The scattering parameter of the Woods–Saxon potential of radius 4 in two dimensions, |m| = 1, bounded by its Born series

In the continuum in two dimensions, H = −∇² + g v(r) (ħ = 1, mass ½), with v(r) = 1/(1 + e^(r − 4)). At zero energy and |m| = 1 the radial function R approaches r − a/r. How tightly do N Born terms confine a at g = −0.2 and g = 8, and what changes with |m| = 2?

Bounds are rounded outwards (lower ones down, upper ones up), as is the limit on the eigenvalues x, but coefficients in formulas go to the nearest. Percentages, except shares of μ, come from the printed numbers.

In the Born series a = m₀g − m₁g² + m₂g³ − …, each order inserts v and the zero-energy Green function min(r, s)/(2 max(r, s)) once more. Piecewise Taylor polynomials enclose these nested integrals in 0.6 s:

m₀ = ∫ r³ v dr/2 ≈ 77.10573
m₁ ≈ 193.5484, m₂ ≈ 557.5043, m₃ ≈ 1641.897, m₄ ≈ 4857.855, m₅ ≈ 14387.82, m₆ ≈ 42623.67

These are moments of a positive measure μ on the eigenvalues x of the Birman–Schwinger kernel K = √v (−∇²)⁻¹ √v, and a = ∫ g dμ/(1 + gx). Here Tr K ≈ 4.8134 and Tr K² ≈ 9.4425, which exceeds each x², so 0 < x < 1/0.32. For g > −0.32, Jensen's inequality for dμ shows that 77.1057g/(1 + 2.51017g) is below a for repulsion and above it for attraction. For x dμ it gives a ≤ 77.1057g − 193.548g²/(1 + 2.88044g). For (1 − 0.32x)dμ, whose mean is (m₁ − 0.32m₂)/(m₀ − 0.32m₁) ≈ 0.998466, it gives a ≥ 22.2931g/(1 + 0.998466g) + 54.8126g/(1 + 25g/8). With m₀m₂ − m₁² ≈ 5525.8, m₀m₃ − m₁m₂ ≈ 18696 and m₁m₃ − m₂² ≈ 6975.4, the two-point Gauss rule sharpens the first formula to (77.1057g + 67.3257g²)/(1 + 3.38333g + 1.26234g²). Decimals are shown rounded, while these formulas, the Born sums and the bounds use unrounded ones. The tables use such rules for N moments, fixing nodes at the ends of the range as needed (Radau, Lobatto), and gaps are relative to a as found by direct integration.

At g = −0.2 the sector has no bound state, since 0.2 < 0.32:
N | Born sum | lower | upper | gap
1 | −15.42 | −41.2 | −15.4 | 76%
2 | −23.16 | −36.1 | −30.9 | 15%
3 | −27.62 | −34.81 | −33.68 | 3.3%
4 | −30.25 | −34.32 | −34.048 | 0.80%
5 | −31.80 | −34.086 | −34.06369 | 0.065%
6 | −32.73 | −34.0656 | −34.064439 | 0.0034%
Direct integration (uncertified) gives −34.064457, so the four-term sum misses by 11% and the Gauss rule by 0.048%.

At g = 8 the series diverges, its radius being below m₀/m₁ ≈ 0.3984:
N | Born sum | lower | upper | gap
1 | 616.8 | 23.7 | 617 | 1130%
2 | −11770 | 29.2 | 140.5 | 212%
3 | 273700 | 36.7 | 101.7 | 124%
4 | −6452000 | 45.2 | 88.5 | 82%
5 | 1.527×10⁸ | 46.0 | 59.0 | 25%
6 | −3.619×10⁹ | 51.1 | 58.3 | 14%
7 | 8.577×10¹⁰ | 51.2 | 53.21 | 3.8%
Direct integration (uncertified) gives 52.50, so the upper bound has 83% of the slack at N = 4.

With |m| = 2, R approaches r² − a/r²:
m₀ = ∫ r⁵ v dr/4 ≈ 1210.205
m₁ ≈ 744.9320, m₂ ≈ 701.5333, m₃ ≈ 724.6368
Now Tr K ≈ 2.4067 and Tr K² ≈ 1.4147, so 0 < x < 1/0.84. For g > −0.84, 752.877g/(1 + 0.266303g) + 457.329g/(1 + 25g/21) ≤ a ≤ 1210.21g − 744.932g²/(1 + 0.941741g). At g = −0.2 that is −279.10 ≤ a ≤ −278.75, around the integrated −278.9235, a gap of 0.13% instead of 3.3%. The Gauss rule (1210.21g + 713.380g²)/(1 + 1.20501g + 0.162054g²) gives a ≤ −278.9176. Numerically, the largest x is 1/0.9281 instead of 1/0.3375, and its share of μ 47% instead of 82%.